Bottom of the lowest band, from local energies, in a tetragonal lattice with space group P4̄2m

A particle in the infinite continuum has H = −∇² + V, where

V = −0.1 C₁ + 0.1 C₂ − 0.2 C₃
C₁ = cos z
C₂ = cos x cos z + cos y cos z
C₃ = sin x sin y sin z

The coordinates are the phases bᵢ·r of the cell's reciprocal basis, so ∇² = ∂x² + ∂y² + 0.75∂z², with energies in units of ħ²b₁²/2m. Reciprocal vectors G = (h, j, l) have integer entries, and |G|² = h² + j² + 0.75l². Bound the least energy E₀, which is measured from V's mean.

Bounds and percentage ranges are rounded outwards (lower limits down, upper ones up). Percentages come from the printed numbers.

Term by term V ≥ −(0.1×1 + 0.1×2 + 0.2×1) = −0.5, and subdividing the cell proves V ≥ v = −0.301. To improve on E₀ ≥ −0.301, write H = (∇ + ∇S)†·(∇ + ∇S) + ε, with S real and periodic. Here ε = V + ∇²S − |∇S|² is the local energy of exp(−S). The first term is nonnegative and annihilates exp(−S), so min ε ≤ E₀ ≤ max ε (Barta).

Build S from C₁, C₂ and C₃. Each symmetrized wave C below has −∇²C = tC, so its coefficient in ∇Cᵢ·∇Cⱼ is that in CᵢCⱼ times (tᵢ + tⱼ − t)/2.

wave | t | size at most
C₁ | 0.75 | 1
C₂ | 1.75 | 2
C₃ | 2.75 | 1
C₄ = cos x + cos y | 1 | 2
C₅ = cos x cos y | 2 | 1
C₆ = cos 2z | 3 | 1
C₇ = cos 2x + cos 2y | 4 | 2
C₈ = cos x cos 2z + cos y cos 2z | 4 | 2
C₉ = cos x cos y cos 2z | 5 | 1
C₁₀ = sin x sin y sin 2z | 5 | 1
C₁₁ = cos 2x cos 2z + cos 2y cos 2z | 7 | 2
C₁₂ = cos 2x cos 2y | 8 | 1
C₁₃ = sin 2x sin y sin 2z + sin x sin 2y sin 2z | 8 | 2
C₁₄ = cos 2x cos 2y cos 2z | 11 | 1

C₁² = 1/2 + (1/2) C₆, so |∇C₁|² = 3/8 − (3/8) C₆
C₁C₂ = (1/2) C₄ + (1/2) C₈, so ∇C₁·∇C₂ = (3/8) C₄ − (3/8) C₈
C₁C₃ = (1/2) C₁₀, so ∇C₁·∇C₃ = −(3/8) C₁₀
C₂² = 1/2 + C₅ + (1/2) C₆ + (1/4) C₇ + C₉ + (1/4) C₁₁, so |∇C₂|² = 7/8 + (3/4) C₅ + (1/8) C₆ − (1/16) C₇ − (3/4) C₉ − (7/16) C₁₁
C₂C₃ = (1/4) C₁₃, so ∇C₂·∇C₃ = −(7/16) C₁₃
C₃² = 1/8 − (1/8) C₆ − (1/8) C₇ + (1/8) C₁₁ + (1/8) C₁₂ − (1/8) C₁₄, so |∇C₃|² = 11/32 − (5/32) C₆ − (3/32) C₇ − (3/32) C₁₁ − (5/32) C₁₂ + (11/32) C₁₄

For S = s₁C₁ + s₂C₂ + s₃C₃, ε has mean −0.375 s₁² − 0.875 s₂² − 0.34375 s₃², and its terms include C₁ times −0.1 − 0.75 s₁, C₂ times 0.1 − 1.75 s₂ and C₃ times −0.2 − 2.75 s₃.

The coefficients −2/15, 2/35 and −4/55 would make ∇²S cancel V. Tuned for a term-by-term estimate, S = −0.13 C₁ + 0.057 C₂ − 0.073 C₃ gives
ε = −0.01101221875 − 0.0025 C₁ + 0.00025 C₂ + 0.00075 C₃ + 0.0055575 C₄ − 0.00243675 C₅ + 0.00676403125 C₆ + 0.00070265625 C₇ − 0.0055575 C₈ + 0.00243675 C₉ + 0.0071175 C₁₀ + 0.00192103125 C₁₁ + 0.00083265625 C₁₂ − 0.003640875 C₁₃ − 0.00183184375 C₁₄.
The waves add up to at most 0.05993 in size, so E₀ ≥ −0.0710.

Tuned for the true minimum, S = −0.1 C₁ + 0.06 C₂ − 0.072 C₃ gives
ε = −0.008682 − 0.025 C₁ − 0.005 C₂ − 0.002 C₃ + 0.0045 C₄ − 0.0027 C₅ + 0.00411 C₆ + 0.000711 C₇ − 0.0045 C₈ + 0.0027 C₉ + 0.0054 C₁₀ + 0.002061 C₁₁ + 0.00081 C₁₂ − 0.00378 C₁₃ − 0.001782 C₁₄.
At (π, π, π/2), ε ≈ −0.0363, and subdivision proves −0.0380 ≤ ε ≤ 0.036 everywhere.

Since min ε is concave in S, it can be maximized numerically, and then proved by subdivision. The listed waves join S in order of their terms' sizes in the last ε above. The shortfall is measured from the upper end of −0.011341 ≤ E₀ ≤ −0.011340, which Ritz's method and a Schur complement give in 636 fully symmetric functions (the ground state is positive, so it has that symmetry).

waves in S | rounded coefficients of C₁, C₂, C₃ | E₀ ≥ | relative shortfall | time
C₁, C₂ and C₃ | −0.099, 0.059, −0.072 | −0.0379 | 234% | 91 ms
+ C₄, C₈ | −0.13, 0.056, −0.071 | −0.0234 | 106% | 0.2 s
+ C₁₀, C₁₁, C₁₃ | −0.12, 0.057, −0.072 | −0.0206 | 82% | 0.6 s
+ C₅, C₆, C₇, C₉, C₁₂, C₁₄ | −0.13, 0.057, −0.073 | −0.0124 | 9.3% | 6.3 s
+ 14 more from the previous row's ε | −0.13, 0.057, −0.073 | −0.01157 | 2.0% | 0.9 s

Add one wave to C₁, C₂ and C₃ and optimize again, for six of the eleven others. C₄ with a rounded coefficient of 0.010 gives E₀ ≥ −0.0236 (removing 54% of the shortfall), C₆ with 0.0046 gives −0.0294 (32%), C₈ with −0.0023 gives −0.0282 (37%) and C₁₁ with 0.00047 gives −0.0341 (14%). C₁₀ and C₁₃ each remove little or nothing.

Second-order perturbation theory gives −0.1²×(1/2)/0.75 − 0.1²×(1/2)/1.75 − 0.2²×(1/8)/2.75 ≈ −0.01134199, which is provably too low, by 0.0087% to 0.018% of |E₀|.